Lowest level of a polyomino of 17 squares with free, repulsive and attractive walls

· · · A · · ·
· B C D E F G
· H I J K · ·
L M N O P · ·
· · · · Q · ·

In the union of these 17 unit squares, a particle has the energy ∫|∇ψ|² + ∮αψ², so that ∂ψ/∂n + αψ = 0 on the boundary. Here α = −0.5 along the top of L; α = 3 along the top of A and the right of KPQ; and α = 0 (free, or Neumann) on every other wall. Bound the lowest eigenvalue λ, in the continuum, and decide its sign. Which shared edges matter most to the lower bound?

Bounds are rounded outwards (lower ones down, upper ones up). Gaps and losses come from the printed numbers.

A constant ψ gives λ ≤ (3×4 − 0.5×1)/17 = 23/34. Along a straight run of squares, the energy per unit probability is at least the lowest level of an interval with the same length and end coefficients.

direction | runs | length | α at the ends | level ≥
along x | A | 1 | 0, 0 | 0
along x | BCDEFG | 6 | 0, 0 | 0
along x | HIJK | 4 | 0, 3 | 0.1314
along x | LMNOP | 5 | 0, 3 | 0.0867
along x | Q | 1 | 0, 3 | 1.4219
along y | ADJO | 4 | 0, 3 | 0.1314
along y | BHM, CIN | 3 | 0, 0 | 0
along y | EKPQ | 4 | 0, 0 | 0
along y | F, G | 1 | 0, 0 | 0
along y | L | 1 | −0.5, 0 | −0.5956

No square's two runs are cheaper than L's, so slicing gives λ ≥ −0.5089.

From above, try a piecewise bilinear ψ with these corner values:

 ·  ·  ·  1  1  ·  ·  ·
 ·  7  6  3  2  2  2  2
 ·  8  7  5  3  1  2  2
20 13  8  5  3  1  ·  ·
15 13  9  5  2  0  ·  ·
 ·  ·  ·  ·  1  0  ·  ·

Summed over A to Q, ∫|∇ψ|² = (16 + 12 + 52 + 28 + 10 + 4 + 0 + 124 + 40 + 24 + 24 + 184 + 124 + 76 + 40 + 30 + 16)/6 = 134 and ∫ψ² = (118 + 1770 + 1018 + 394 + 148 + 112 + 144 + 2974 + 1426 + 588 + 156 + 8458 + 4222 + 1678 + 526 + 96 + 28)/36 = 1988/3. The integral of ψ² is 829/3 where α = −0.5 and 7/3 where α = 3. So λ ≤ 17/3976 ≤ 0.004276.

Hersch's method gives each shared edge its own number p, and adds p∫ψ² over that edge to the energy on one side and −p∫ψ² on the other, which changes nothing in total. Each square then separates into intervals with these Robin coefficients at their ends (α at walls), and λ is at least the lowest square's level. The table gives each interval's two coefficients and its ground state, with rounded constants and coordinates measured within the square, and adds up the exact levels, each rounded down.

square | x ends: ground state | y ends: ground state | level ≥
A | (0, 0): 1 | (−0.77, 3): sinh(0.214(1−y) + 0.072) | −0.0460
B | (0, 0.24): cos(0.471x) | (−0.26, 0): cosh(0.533(1−y)) | 0.2219 − 0.2842 = −0.0623
C | (−0.24, 0.6): cos(0.439x + 0.50) | (−0.23, 0): cosh(0.499(1−y)) | 0.1925 − 0.2488 = −0.0563
D | (−0.6, 0.33): cosh(0.716(1−x) + 0.50) | (−0.12, 0.77): cos(0.675y + 0.18) | −0.5127 + 0.4557 = −0.0570
E | (−0.33, 0.11): cosh(0.526(1−x) + 0.21) | (0.23, 0): cos(0.462(1−y)) | −0.2762 + 0.2134 = −0.0628
F | (−0.11, 0.06): cosh(0.240(1−x) + 0.26) | (0, 0): 1 | −0.0576
G | (−0.06, 0): cosh(0.247(1−x)) | (0, 0): 1 | −0.0613
H | (0, 0.39): cos(0.587x) | (−0.5, 0.26): cosh(0.633(1−y) + 0.44) | 0.3441 − 0.4013 = −0.0572
I | (−0.39, 0.49): sinh(0.297(1−x) + 0.70) | (−0.17, 0.23): sin(0.143(1−y) + 0.56) | −0.0882 + 0.0204 = −0.0678
J | (−0.49, 0.68): sinh(0.367(1−x) + 0.60) | (−0.04, 0.12): cos(0.271y + 0.15) | −0.1348 + 0.0732 = −0.0616
K | (−0.68, 3): sin(0.396(1−x) + 0.13) | (0.03, −0.23): cosh(0.471y + 0.064) | 0.1571 − 0.2215 = −0.0644
L | (0, 0.65): cos(0.729x) | (0, −0.5): cosh(0.772y) | 0.5307 − 0.5956 = −0.0649
M | (−0.65, 0.51): cosh(0.703(1−x) + 0.92) | (0, 0.5): cos(0.653y) | −0.4939 + 0.4267 = −0.0672
N | (−0.51, 0.57): sinh(0.476(1−x) + 1.2) | (0, 0.17): cos(0.401y) | −0.2263 + 0.1607 = −0.0656
O | (−0.57, 1.06): sinh(0.313(1−x) + 0.30) | (0, 0.04): cos(0.199y) | −0.0983 + 0.0394 = −0.0589
P | (−1.06, 3): sinh(0.876(1−x) + 0.30) | (1.02, −0.03): cos(0.844y − 0.88) | −0.7675 + 0.7123 = −0.0552
Q | (0, 3): cos(1.19x) | (0, −1.02): cosh(1.22y) | 1.4219 − 1.4796 = −0.0577

Hence λ ≥ −0.0678, set by I. Subdividing tightens this. Each row below uses the optimal p on its grid for the lower bound, and Rayleigh–Ritz with piecewise biquadratic functions for the upper one. The best trial state's kinetic energy is 0.246. Graded parts grow as 1:3:5:… from both ends.

parts per side | numbers p | functions | lower | upper | gap/kinetic energy | time
1 | 22 | 93 | −0.0640 | −0.0354 | 12% | 6 ms
2 equal | 112 | 321 | −0.0515 | −0.0389 | 5.1% | 10 ms
4 graded | 496 | 1185 | −0.0444 | −0.0408 | 1.5% | 30 ms
8 graded | 2080 | 4545 | −0.04215 | −0.04123 | 0.37% | 0.2 s
16 graded | 8512 | 17793 | −0.04153 | −0.04129 | 0.098% | 0.8 s

The attraction pulls λ below zero, which row 1 above is the first to prove.

The undivided squares give −0.0640 with optimal p. Here one edge at a time is held at p = 0, a plain Neumann cut, and the others are re-optimized.

edge | size of its best p | λ ≥ | loss
L–M | 0.65 | −0.5956 | 0.5316
H–M | 0.51 | −0.1378 | 0.0738
M–N | 0.51 | −0.1138 | 0.0498
N–O | 0.57 | −0.0839 | 0.0199
H–I | 0.40 | −0.0785 | 0.0145
O–P | 1.06 | −0.0772 | 0.0132
C–D | 0.60 | −0.0761 | 0.0121
B–H | 0.26 | −0.0731 | 0.0091
I–J | 0.50 | −0.0730 | 0.0090
A–D | 0.78 | −0.0729 | 0.0089
B–C | 0.24 | −0.0692 | 0.0052
J–K | 0.68 | −0.0692 | 0.0052
C–I | 0.24 | −0.0668 | 0.0028
P–Q | 1.02 | −0.0665 | 0.0025

No other edge costs more than the last row. The largest p, 1.06 at O–P, isn't the most needed: its two squares hold 2.4% of the best trial state, and those of L–M hold 62%.